6 + 10 unequal charges on the sphere S² with the Coulomb repulsion 1/r

16 classical particles lie on the unit sphere in ℝ³: 6 of kind A with charge q = 1 and 10 of kind B with charge q = 4. A pair at chord distance r has the energy qq′ times 1/r. Enclose the lowest total energy E₀.

Bounds are rounded outwards (lower ones down, upper ones up). Unless stated otherwise, gaps come from the printed bounds, and shares of the gap are rounded so that they add up.

With t = x·y = 1 − r²/2, two unit charges have f(t) = 1/(2 − 2t)^(1/2). The zonal polynomials of S² are P₁ = t, P₂ = (3t² − 1)/2, P₃ = (5t³ − 3t)/2, P₄ = (35t⁴ − 30t² + 3)/8, … By the addition theorem, Σ_ij z_i z_j P_k(t_ij) ≥ 0 for any weights z.

First take z = q. Then any h = Σ c_k P_k ≤ f with c₁, c₂, … ≥ 0 gives E₀ ≥ [2116c₀ − 166h(1)]/2, as Σq = 46 and Σq² = 166. That is the Delsarte–Yudin problem for M = 1058/83 ≈ 12.747 equal particles. If their low multipoles vanished, a particle's partners would have Σ t^j = M⟨t^j⟩ − 1, with the uniform average ⟨t^j⟩, that is −1, 3.249, −1, 1.5494, −1, 0.821, … The best h of degree m touches f at the nodes t of their Gauss or Radau rule, with weights w, and proves 83 Σ w f. The table uses the unrounded t and w.
m | t (w) | f(t) | lower bound
1 | −0.085 (11.75) | 0.6788 | 661.8
2 | −1 (2.86), 0.209 (8.89) | 0.5000, 0.7952 | 705.2
3 | −0.634 (5.54), 0.405 (6.2) | 0.5532, 0.9171 | 726.6
4 | −1 (1.12), −0.426 (5.45), 0.470 (5.18) | 0.5000, 0.5922, 0.9712 | 731.90
5 | −0.915 (1.7), −0.365 (5.04), 0.479 (5) | 0.5110, 0.6052, 0.9801 | 732.43

A single h touches f at the same t for all pairs, whatever their charges. Instead give pairs of the kinds a and b their own h_ab = c_ab + Σ G_k[a, b] P_k ≤ f. If the matrices G_k are positive semidefinite, each multipole term T_k = ½ Σ_ij q_i q_j G_k[a_i, a_j] P_k(t_ij) is nonnegative, and E is a constant plus Σ_pairs qq′(f − h_ab) + Σ T_k. A certificate of degree 4, checked in interval arithmetic, is
h_AA = 0.85026 + 0.6472 P₁ + 0.4391 P₂ + 0.2931 P₃ + 0.1509 P₄
h_AB = 0.84746 + 0.5804 P₁ + 0.3485 P₂ + 0.1809 P₃ + 0.0652 P₄
h_BB = 0.83017 + 0.5205 P₁ + 0.2766 P₂ + 0.1146 P₃ + 0.0282 P₄
The G_k pass an exact positivity test, with determinants 3.4×10⁻⁶, 2.8×10⁻⁶, 0.00086, 4.3×10⁻⁶. The constant is qq′c_ab for each pair, less ½q² Σ_k G_k[a, a] for each particle:
E₀ ≥ 15 × 0.85026 + 240 × 0.84746 + 720 × 0.83017 − 3 × 1.5303 − 80 × 0.9399 = 734.0838.

Semidefinite programs give the best certificates. The middle columns are the dual optimum's nearest shell with at least 0.05 partners, as t (partners), and are uncertified.
degree | A around A | A around B | B around B | lower bound | seconds
1 | 0.035 (5) | −0.033 (6) | −0.105 (9) | 662.1 | 0.08
2 | 0.38 (4.67) | 0.285 (4.35) | 0.178 (6.88) | 705.8 | 0.1
4 | 0.733 (4) | 0.588 (1.99) | 0.411 (4.4) | 734.10 | 0.2
5 | 0.809 (1.94) | 0.631 (1.99) | 0.411 (4.27) | 735.81 | 0.2
6 | 0.82 (1.44) | 0.639 (2.06) | 0.407 (4.26) | 735.957 | 0.3
10 | 0.175 (1.63) | 0.655 (2.36) | 0.422 (3.71) | 736.473 | 0.5
18 | 0.189 (1.45) | 0.655 (2.36) | 0.422 (3.71) | 736.473 | 0.9

The best of 800 numerical descents (point group Cs) has its nearest pairs in these ranges (up to four in a row).
pairs | t (partners) | energy of all such pairs
A around A | 0.83 (0.33), 0.19 (0.67), 0.11 to 0.05 (1), −0.07 (0.67) | 10.961
A around B | 0.71 to 0.57 (2.3), 0.2 (0.2), 0.02 to −0.1 (0.6), −0.17 to −0.19 (0.6) | 199.453
B around B | 0.47 to 0.36 (3.6), 0.01 (0.2), −0.08 to −0.15 (1.4), −0.21 to −0.25 (0.6) | 526.426
So 736.473 ≤ E₀ ≤ 736.840. Relative to the correlation energy (the 238.2 saved over random positions), the gap is 1.9% with a single h of degree 5, and with matrices 31% at degree 1, 13% at 2, 1.2% at 4, 0.43% at 5, 0.37% at 6, 0.15% at 10 and 0.15% at 18.

From unrounded values, the last gap comes from f − h on AB pairs (23%), f − h on BB pairs (22%), T₃ (11%), T₆ (11%) and other terms, each no larger (33% in all). In the degree-18 certificate, the top eigenvectors of G₁, G₂, …, times the charges, weight a B 3.45, 2.92, 2.27, 1.53, 0.76, −0.02, −0.78, −1.53 times as much as an A, against the charge ratio 4.